Casimir bounds for Ni₉Cr₃ as a polyhedron of 5 triangles, 3 quadrilaterals and 3 pentagons

Sites 1, 2, 6…12 are Ni²⁺ (s = 1); sites 3, 4, 5 are Cr³⁺ (s = 3/2). H = Σ J Sᵢ·Sⱼ over 21 bonds (model values, cm⁻¹):
J = 20 on 1–2, 1–10, 2–8, 6–7, 6–9, 7–8, 8–9, 8–10, 9–10, 9–12, 10–11, 11–12
J = 12 on 3–4, 3–5, 4–5
J = 8 on 1–3, 2–3, 4–11, 4–12, 5–6, 5–7
Bound E₀, the lowest of its 1,259,712 energies, by splitting H into solvable pieces.

Bounds, including those in the coupled state's steps, are rounded outwards (lower ones down, upper ones up). Gaps, the slack and its shares come from the printed numbers.

If H is a sum of pieces, E₀ is at least the sum of their lowest eigenvalues. S(A) sums the spins on the sites A, so S(A)² = Σ s(s+1) + 2Σ Sᵢ·Sⱼ. Two such spins of sizes a and b, coupled to c (written a ⊗ b → c), have S(A)·S(B) = [c(c+1) − a(a+1) − b(b+1)]/2. Images are under the 6 symmetries generated by (1 2)(4 5)(6 12)(7 11)(8 10) and (1 6)(2 7)(3 5)(9 10)(11 12).

Minimizing each bond, E₀ ≥ −12×20×1×(1 + 1) − 6×8×1×(3/2 + 1) − 3×12×(3/2)×(3/2 + 1) = −735. That would need S₃·S(1,2,4,5) = −2×2.5 − 2×3.75 = −12.5, below its minimum −9.

A star is a site with some of its neighbours. A linear program shares the couplings among stars:
  6 S₃·S(1,2,4,5) ≥ −6×(3/2)×(5 + 1) = −54; likewise S₄·S(3,5,11,12) and S₅·S(3,4,6,7)
  10 S₈·S(2,7,9,10) ≥ −10×1×(4 + 1) = −50; likewise S₉·S(6,8,10,12) and S₁₀·S(1,8,9,11)
  2 S₁·S(2,3,10) ≥ −2×1×(7/2 + 1) = −9 [6 images]
  8 S₁·S(2,10) ≥ −8×1×(2 + 1) = −24; likewise S₂·S(1,8), S₆·S(7,9), S₇·S(6,8), S₁₁·S(10,12) and S₁₂·S(9,11)
Pairs in several pieces get their full J: 2×8 + 2×2 = 20 on 1–2; 6 + 2 = 8 on 1–3; 10 + 8 + 2 = 20 on 1–10; 2×6 = 12 on 3–4; 2×10 = 20 on 8–9 (and pairs equivalent by symmetry). So E₀ ≥ −3×54 − 3×50 − 6×9 − 6×24 = −510. No weights do better: ⟨Sᵢ·Sⱼ⟩ = −2 on 1–2, 6–7, 11–12; −1.5 on 1–3, 2–3, 4–11, 4–12, 5–6, 5–7, 8–9, 8–10, 9–10; −1 on 1–10, 2–8, 6–9, 7–8, 9–12, 10–11; −3 on 3–4, 3–5, 4–5 obeys all such inequalities at this energy. But it makes S(3,4,5)² = 11.25 + 2×(−3×3) = −6.75, below its minimum 0.75.

Adding triangles:
  6 S₈·S(2,7,9,10) ≥ −6×1×(4 + 1) = −30; likewise S₉·S(6,8,10,12) and S₁₀·S(1,8,9,11)
  4 S₈·S(2,7,9) ≥ −4×1×(3 + 1) = −16 [6 images]
  6 S₁·S(2,10) ≥ −6×1×(2 + 1) = −18; likewise S₂·S(1,8), S₆·S(7,9), S₇·S(6,8), S₁₁·S(10,12) and S₁₂·S(9,11)
  4 S(1,2,3)² ≥ 4×(1/2)×(3/2) = 3; likewise S(4,11,12)² and S(5,6,7)²
  6 S(3,4,5)² ≥ 6×(1/2)×(3/2) = 4.5
Pairs in several pieces get their full J: 8 + 2×6 = 20 on 1–2; 2×6 + 2×4 = 20 on 1–10, 8–9 (and pairs equivalent by symmetry). Subtract the squares' s(s+1) terms, 24×2 + 30×3.75 = 160.5. So E₀ ≥ −3×30 − 6×16 − 6×18 + 3×3 + 4.5 − 160.5 = −441. Bicliques such as S(1,8)·S(2,10) gain nothing.

S(A)², S(B)² and S(A)·S(B) commute, so mixed pieces are solvable too, bonded or not:
  10.8 S₈·S(2,7,9,10) + 1.35 S(2,7,9,10)² is least at 1 ⊗ 4 → 3: 10.8×(−5) + 1.35×20 = −27 [3 images]
  −2.7 S(8,9)·S(1,10,11) + 0.55 S(8,9)² + 1.25 S(1,10,11)² is least at 2 ⊗ 2 → 4: −2.7×4 + 0.55×6 + 1.25×6 = 0 [3 images]
  8 S₃·S(1,2) + 10 S(1,2)² is least at 3/2 ⊗ 1 → 1/2: 8×(−2.5) + 10×2 = 0 [3 images]
  6 S(3,4,5)² ≥ 6×(1/2)×(3/2) = 4.5
  6.7 S₈·S(2,7) − 2.6 S(2,7)² is least at 1 ⊗ 2 → 1: 6.7×(−3) − 2.6×6 = −35.7 [3 images]
Pairs in several pieces get their full J: 2.7 − 2.7 = 0 on 1–8, 1–9; 10.8 + 6.7 + 2.5 = 20 on 1–10; 2.7 + 2.5 − 5.2 = 0 on 1–11; 2×10.8 + 2.7 + 1.1 − 2×2.7 = 20 on 8–9 (and pairs equivalent by symmetry). Subtract the squares' s(s+1) terms, 75.15×2 + 18×3.75 = 217.8. So E₀ ≥ −3×27 + 4.5 − 3×35.7 − 217.8 = −401.4.

Any state's mean energy bounds E₀ from above. A collinear state with 2, 4, 7, 9, 10 down frustrates 1–3, 3–5, 5–6, 9–10, 11–12 and gives −2×27 − 10×20 − 4×12 + 2×12 + 2×20 + 27 = −211. In a coupled state Sᵢ acts as gᵢS(A) (projection theorem), with g = 1 at first. Joining A to B adds the energy K times the product S(A)·S(B), where K = Σ J gᵢgⱼ over the bonds between them:
  Align S(6,8) to 2: g = 1/2.
  S₄ with S₅, 3/2 ⊗ 3/2 → 1: product (2 − 3.75 − 3.75)/2 = −2.75, K = 12, energy −33; g scales by 1/2 and 1/2.
  S₃ with S(4,5), 3/2 ⊗ 1 → 1/2: product (0.75 − 3.75 − 2)/2 = −2.5, K = 2×12×(1/2) = 12, energy −30; g scales by (3.75 − 2.5)/0.75 = 5/3 and −2/3.
  S₂ with S(3,4,5), 1 ⊗ 1/2 → 1/2: product (0.75 − 2 − 0.75)/2 = −1, K = 8×(5/3) = 40/3, energy −40/3; g scales by (2 − 1)/0.75 = 4/3 and −1/3.
  S₁ with S(2,3,4,5), 1 ⊗ 1/2 → 1/2: product (0.75 − 2 − 0.75)/2 = −1, K = 20×(4/3) + 8×(−5/9) = 200/9, energy −200/9; g scales by (2 − 1)/0.75 = 4/3 and −1/3.
  S(1…5) with S₁₀, 1/2 ⊗ 1 → 1/2: product (0.75 − 0.75 − 2)/2 = −1, K = 20×(4/3) = 80/3, energy −80/3; g scales by (0.75 − 1)/0.75 = −1/3 and 4/3.
  S(1…5,10) with S₁₂, 1/2 ⊗ 1 → 3/2: product (3.75 − 0.75 − 2)/2 = 0.5, K = 8×(1/81) = 8/81, energy 4/81; g scales by (0.75 + 0.5)/3.75 = 1/3 and 2/3.
  S(1…5,10,12) with S₁₁, 3/2 ⊗ 1 → 1/2: product (0.75 − 3.75 − 2)/2 = −2.5, K = 8×(1/243) + 20×(4/9) + 20×(2/3) = 5408/243, energy < −55.637; g scales by (3.75 − 2.5)/0.75 = 5/3 and −2/3.
  S(6,8) with S₇, 2 ⊗ 1 → 1: product (2 − 6 − 2)/2 = −3, K = 2×20×(1/2) = 20, energy −60; g scales by (6 − 3)/2 = 3/2 and −1/2.
  S(1…5,10,11,12) with S(6,7,8), 1/2 ⊗ 1 → 3/2: product (3.75 − 0.75 − 2)/2 = 0.5, K = 20×(20/243)×(3/4) + 8×(5/729)×(3/4) + 8×(−1/2)×(5/729) + 20×(20/27)×(3/4) = 9010/729, energy 4505/729; g scales by (0.75 + 0.5)/3.75 = 1/3 and 2/3.
  S(1…8,10,11,12) with S₉, 3/2 ⊗ 1 → 1/2: product (0.75 − 3.75 − 2)/2 = −2.5, K = 2×20×(1/2) + 20×(20/81) + 20×(10/27) = 2620/81, energy −6550/81.
So E₀ ≤ −33 − 30 − 40/3 − 200/9 − 80/3 + 4/81 − 55.637 − 60 + 4505/729 − 6550/81 < −315.49, with S = 1/2.

method | certified E₀ | relative gap to −350.93
21 bonds | ≥ −735.00 | 109%
+ 90 stars | ≥ −510.00 | 45%
+ 5 triangles | ≥ −441.00 | 26%
+ 3 bicliques | ≥ −441.00 | 26%
13 pieces as above | ≥ −401.40 | 14%
best mixed pieces found on pairs, ≤ 6 connected sites, stars or bicliques (0.1 s) | ≥ −401.19 | 14%
SDP, ⟨O†O⟩ ≥ 0 for O linear in the spins (14 moments, <0.1 s) | ≥ −500.84 | 43%
SDP, O quadratic (408 moments, 0.4 s) | ≥ −366.42 | 4.4%
collinear | ≤ −211.00 | 40%
coupled | ≤ −315.49 | 10%
matrix-product state (80 multiplets kept, S = 1/2, 2 s) | ≤ −350.93 | 0

Uncertified ⟨Sᵢ·Sⱼ⟩, averaged over images, in the matrix-product state (coupled state in brackets): −1.33 (−1.50) on 1–2, −0.37 (−0.19) on 1–3, −1.30 (−1.01) on 1–10, −1.70 (−1.75) on 3–4, −0.60 (−0.53) on 8–9. The last split's slack, −350.93 + 401.4 = 50.47, divides among its pieces by how far their means in that state (from unrounded correlations) exceed their minima:
piece | mean | minimum | share with images
8 S₃·S(1,2) + 10 S(1,2)² | 7.45 | 0 | 44%
6.7 S₈·S(2,7) − 2.6 S(2,7)² | −31.6 | −35.7 | 24%
−2.7 S(8,9)·S(1,10,11) + 0.55 S(8,9)² + 1.25 S(1,10,11)² | 2.7 | 0 | 16%
10.8 S₈·S(2,7,9,10) + 1.35 S(2,7,9,10)² | −25.0 | −27 | 12%
6 S(3,4,5)² | 6.3 | 4.5 | 4%